The ⁵H terms of f⁶ with a reversed quadrupole force: a test of Hund's first rule by pair counting

Six electrons occupy the 14 states of one l = 3 shell, without spin–orbit coupling. They interact with the Slater–Condon parameters F₂ = −20, F₄ = 9 and F₆ = 1 (F₂ = F²/225, F₄ = F⁴/1089, F₆ = F⁶/7361.64, and F⁰ is dropped). Bound E, the lowest of the two ⁵H terms, and compare it with the term that Hund's rules pick.

After allowing for any numerical error, bounds are rounded outwards (lower ones down, upper ones up). Gaps and percentages come from the printed numbers.

H = Σ V_λ n_λ, where n_λ counts the pairs of orbital angular momentum λ, and the V_λ for λ = 0, 1, … are
¹S: 60 F₂ + 198 F₄ + 1716 F₆ = 2298
³P: 45 F₂ + 33 F₄ − 1287 F₆ = −1890
¹D: 19 F₂ − 99 F₄ + 715 F₆ = −556
³F: −10 F₂ − 33 F₄ − 286 F₆ = −383
¹G: −30 F₂ + 97 F₄ + 78 F₆ = 1551
³H: −25 F₂ − 51 F₄ − 13 F₆ = 28
¹I: 25 F₂ + 9 F₄ + F₆ = −418
Hund's term ⁷F occurs once and contains the determinant with m = 3, 2, 1, 0, −1, −2 up. That has n₁ = 15/7, n₃ = 5 and n₅ = 55/7, so E(⁷F) = −5745.

Minimizing ⟨H⟩ over mean n_λ ≥ 0, under conditions that every state obeys, bounds E from below. Of the 15 pairs, spin 2 makes Y = n₁ + n₃ + n₅ = S(S + 1)/2 + 3·6·4/8 = 12 triplets. L = 5 fixes X = 2 n₁ + 6 n₂ + 12 n₃ + 20 n₄ + 30 n₅ + 42 n₆ at 30 + 6·4·12 = 318. So E ≥ −12426, at n₁ = 6, n₅ = 6 and n₆ = 3. The squares of the charge and spin multipoles of rank k ≤ 6 can't be negative: G_k = 6 + 2 Σ R_k n_λ ≥ 0 and G′_k = 18 + 2 (Σ_(λ odd) − 3 Σ_(λ even)) R_k n_λ ≥ 0, with the 6j symbol R_k = 7(−1)^λ{3 3 λ; 3 3 k}. With v particles unpaired (the seniority), the quasi-spin Casimir gives n₀ = (6 − v)(10 − v)/28. Only v = 6 occurs here, so n₀ = 0.

Each step imposes the violated condition that raises the bound most. Bounds come from the unrounded minima.
1. G₆ = 6 + (1716 n₀ − 1287 n₁ + 715 n₂ − 286 n₃ + 78 n₄ − 13 n₅ + n₆)/858 is −3.09 there. Imposing G₆ ≥ 0 gives E ≥ −9805, at n₁ ≈ 4.55, n₂ ≈ 1.13, n₅ ≈ 7.45 and n₆ ≈ 1.87. In its place, G₃ (which was −5.0) would give −10371 and G′₁ (which was −3.5) would give −11747.
2. G₃ = 6 − (6 n₀ + 3 n₁ − n₂ − 3 n₃ − n₄ + 3 n₅ − n₆)/3 is −5 there. Imposing G₃ ≥ 0 gives E ≥ −9101, at n₁ ≈ 3.69, n₂ ≈ 0.546, n₃ = 5/2, n₅ ≈ 5.81 and n₆ ≈ 2.45.
Now all 12 hold. The linear program's multipliers give a certificate, in which no term after the first is negative in this sector. Using Σ n_λ = 15,
H = −445905/49 + (4665/2) n₀ + 2409 n₄ + (41613/49) G₆ + (1971/14) G₃ + (6504/7) (Y − 12) + (657/28) (X − 318) ≥ −445905/49.

The best ⁵H vector in 6 determinants, with n_λ ≈ 0, 1.76, 0.92, 4.15, 0.50, 6.09, 1.58, gives E ≤ −5128. Its excess of 3973 over −9101 comes from the certificate's terms (multiplier times value in the unrounded state), led by (41613/49)·2.70 for G₆ (57.7%), 2409·0.505 for n₄ (30.6%) and (1971/14)·3.29 for G₃ (11.7%). The linear program (1 ms) leaves a gap of 644% of 617, that vector's distance to ⁷F. For O cubic in the fermion operators, O†O + OO† ≥ 0 has no three-body part. These T1 and T2 conditions (80 ms) raise the bound to −7405 (gap 369%).
So −1660 ≤ E − E(⁷F) ≤ 617, with the lower bound from the run with T1 and T2, whose own certificate isn't printed. That leaves their order unproved.

Lower and upper bounds on the lowest term of each of these types, measured from ⁷F:
term | how many | linear program | + T1, T2 | at most
⁵S | 1 | −3060 | −1974 | 2682
⁵P | 1 | −4013 | −3016 | 1286
⁵D | 3 | −3919 | −2964 | −1080
⁵F | 2 | −3778 | −2752 | 1350
⁵G | 3 | −3590 | −2278 | −776
⁵H | 2 | −3356 | −1660 | 617
⁵I | 2 | −3074 | −908 | 1775
⁵K | 1 | −2587 | −25 | 1508
⁵L | 1 | −1749 | 992 | 2940